First stop band of a dielectric stack of five layers

An infinite stack of period 1 has thicknesses d = 0.3, 0.45, 0.15, 0.05 and 0.05 and permittivities ε = 5, 16, 3, 6 and 9. Let ν be the period over the vacuum wavelength, and λ = (2πν)². At normal incidence −(p u′)′ = λ w u, with p = 1 and w = ε. Bound the edges ν₁ and ν₂ of the first gap.

Bounds are rounded outwards (lower ones down, upper ones up). Percentages come from the printed numbers, and those after “at least” are rounded down.

The edges are the two lowest antiperiodic eigenvalues λⱼ = 1/xⱼ, and by Hadamard's theorem the period's transfer matrix has (2 + tr T)/4 = Π(1 − λxⱼ). A layer with r = d/p, m = wd and φ² = λrm multiplies (u, pu′) by [[cos φ, r sin φ/φ], [−λm sin φ/φ, cos φ]]. The running product T is a power series with exact rational coefficients, shown here cut short and rounded:

through layer | r | m | T₁₁ | T₁₂ | T₂₁ | T₂₂
1 | 0.3 | 1.5 | 1 − 0.225λ + 0.0084375λ² | 0.3 − 0.0225λ | −1.5λ + 0.1125λ² | 1 − 0.225λ + 0.0084375λ²
2 | 0.45 | 7.2 | 1 − 2.52λ + 1.2255λ² | 0.75 − 0.85275λ | −8.7λ + 8.0505λ² | 1 − 4.005λ + 2.1387λ²
3 | 0.15 | 0.45 | 1 − 3.8588λ + 2.5330λ² | 0.9 − 1.4805λ | −9.15λ + 9.4832λ² | 1 − 4.3763λ + 2.6616λ²
4 | 0.05 | 0.3 | 1 − 4.3238λ + 3.0372λ² | 0.95 − 1.7062λ | −9.45λ + 10.710λ² | 1 − 4.6538λ + 3.1393λ²
5 | 0.05 | 0.45 | 1 − 4.8075λ + 3.6232λ² | 1 − 1.9498λ | −9.9λ + 12.764λ² | 1 − 5.0925λ + 3.9611λ²

The full, unrounded product has
(2 + tr T)/4 ≈ 1 − 2.475 λ + 1.89605 λ² − 0.578476 λ³ + 0.0941480 λ⁴ − 0.00950193 λ⁵ + …

The xⱼ are the Green's operator's eigenvalues, all positive, and Newton's identities give its traces sₙ = Σ xⱼⁿ:
s₁ = Σr Σm/4 = 1×9.9/4 = 2.475
s₂ ≈ 2.475 s₁ − 1.89605 × 2 ≈ 2.33353
s₃ ≈ 2.475 s₂ − 1.89605 s₁ + 0.578476 × 3 ≈ 2.81819
s₄ ≈ 2.475 s₃ − 1.89605 s₂ + 0.578476 s₁ − 0.0941480 × 4 ≈ 3.60567
s₅ ≈ 2.475 s₄ − 1.89605 s₃ + 0.578476 s₂ − 0.0941480 s₁ + 0.00950193 × 5 ≈ 4.74499

Since x₁ ≤ s₁, ν₁ ≥ 0.101 (Lyapunov, Krein). The ratio sₙ/sₙ₋₁ bounds x₁ from below, being a weighted mean of the xⱼ. Likewise the roots of (s₃ − xs₂)(s₅ − xs₄) = (s₄ − xs₃)² are Ritz values, and bound x₁ and x₂ from below. From these s₂ to s₅, x² − 1.9314x + 0.78735 ≈ 0, so x₁ ≥ 1.3467 and x₂ ≥ 0.584. Each leaves less of s₅ for the other: x₁⁵ + x₂⁵ ≤ s₅, with x₂ ≤ x₁, gives x₁ ≤ 1.3615 and x₂ ≤ 0.794. The exact traces confirm all four. Without rounding, in terms of ν = 1/(2π√x), and ending at other traces, against a true gap of about 0.05596 (uncertified, from the roots of 2 + tr T):

last trace | ν₁ | ν₂ | share of the gap proved
1 | ≥ 0.101 | ≥ 0.143 | none
2 | [0.128, 0.164] | ≥ 0.153 | none
3 | [0.133, 0.145] | ≥ 0.157 | 21.4%
4 | [0.1355, 0.1398] | [0.164, 0.327] | 43.2%
5 | [0.13640, 0.13715] | [0.178, 0.209] | 73.0%
6 | [0.136615, 0.136686] | [0.1891, 0.1949] | 93.7%
7 | [0.1366380, 0.1366438] | [0.19198, 0.19296] | 98.9%
8 | [0.1366398, 0.1366404] | [0.19250, 0.19267] | 99.8%
9 | [0.1366400, 0.1366401] | [0.192586, 0.192613] | 99.97%

Nine traces take 27 ms and forbid 0.1366401 < ν < 0.192586, a band 34% as wide as its central frequency. By their upper bounds, the two edges supply at least 54% and 27% of s₁, and 88% and 11% of s₃. The travel time is Σ√(rm) ≈ 0.6708 + 1.800 + 0.2598 + 0.1225 + 0.1500, so Bragg's condition gives ν ≈ 0.166, inside the gap.